Inner projections for two particles on a 4-sphere, with softened dipolar repulsion

Two spin-½ fermions on the surface of a 4-sphere in ℝ⁵ have H = −½(∇₁² + ∇₂²) + V, with V = 30/(1 + r³) along the chord r, for unit radius. E is the second level of symmetry ³Pᵉ, whose states are functions of r times x₁y₂ − x₂y₁.

Bounds are rounded outwards (lower ones down, upper ones up). Gaps come from the printed numbers.

Write the state as f(r) times the free state with orbital momenta 1 and 1. On f, H = 4 + K + V, and means ⟨…⟩ have the weight r⁵(4 − r²)² on [0, 2]. Here Krᵏ = ¼k(k + 10) rᵏ − k(k + 4) rᵏ⁻², so Kr² = −12 + 6r² and Kr³ = −21r + (39/4)r³. Its levels are 0, 6, 14, 24, 36, … ⟨Krᵏ⟩ = 0 and ⟨r⟩ = 320/231 give ⟨r²⟩ = 2, ⟨r³⟩ = 1280/429, ⟨r⁴⟩ = 32/7, ⟨r⁵⟩ = 1024/143, ⟨r⁶⟩ = 80/7, ⟨r⁷⟩ = 4096/221, ⟨r⁸⟩ = 640/21 and ⟨r⁹⟩ = 16384/323.

Schwarz's inequality gives V ≥ |g⟩⟨g|/⟨g²/V⟩ for any g. Choosing g = (K − ε)f makes this weaker repulsion solvable: it lifts as many of K's levels above ε as the quadratic form G = ⟨fg⟩ + ⟨g²/V⟩ has negative directions. Try f = 1 − (1/2)r², with Kf = 6 − 3r² and 1/V = (1 + r³)/30:
⟨f²⟩ = ⟨1 − r² + (1/4)r⁴⟩ = 1 − 2 + 8/7 = 1/7
⟨(1 + r³)f²⟩ = ⟨1 − r² + r³ + (1/4)r⁴ − r⁵ + (1/4)r⁷⟩ = 2353/3927.
So G = (2353/117810)(ε − 6)² − (1/7)(ε − 6), negative from 6.000 to 13.153. Hence E − 4 ≥ 13.152.

At ε = 15.35, two of three levels must be lifted:
f = 1 − 1.398r² + 0.6146r³
g = 1.426 − 12.9066r + 13.0713r² − 3.44176r³
⟨fg⟩ ≈ −0.1078
⟨g²/V⟩ ≈ 0.07746;
f = 1 − 3.169r² + 1.734r³
g = 22.678 − 36.414r + 29.63015r² − 9.7104r³
⟨fg⟩ ≈ −1.63602
⟨g²/V⟩ ≈ 1.63516.
G ≈ [[−0.03034, 3.61×10⁻⁶], [3.61×10⁻⁶, −0.00086]] is negative definite, so E − 4 ≥ 15.35. Bazley's projection on 2, 3, 4, 8 and 16 of K's eigenfunctions gives 14.000, 15.508, 15.5535, 15.557778276 and 15.557778365.

Building f from the first n of 1, r², r³, …, with Rayleigh–Ritz in the same, encloses E − 4. Gaps are relative to V's shift of this level, about 9.56.
n | lower | upper | gap | time
3 | 15.35 | 15.75 | 4.2% | 20 ms
4 | 15.5563 | 15.5586 | 0.024% | 20 ms
6 | 15.557769 | 15.557781 | 0.00013% | 30 ms
8 | 15.55777805 | 15.55777841 | 3.8×10⁻⁶% | 50 ms
12 | 15.55777836540 | 15.55777836543 | 3.1×10⁻¹⁰% | 80 ms
So 19.55777836540 ≤ E ≤ 19.55777836543.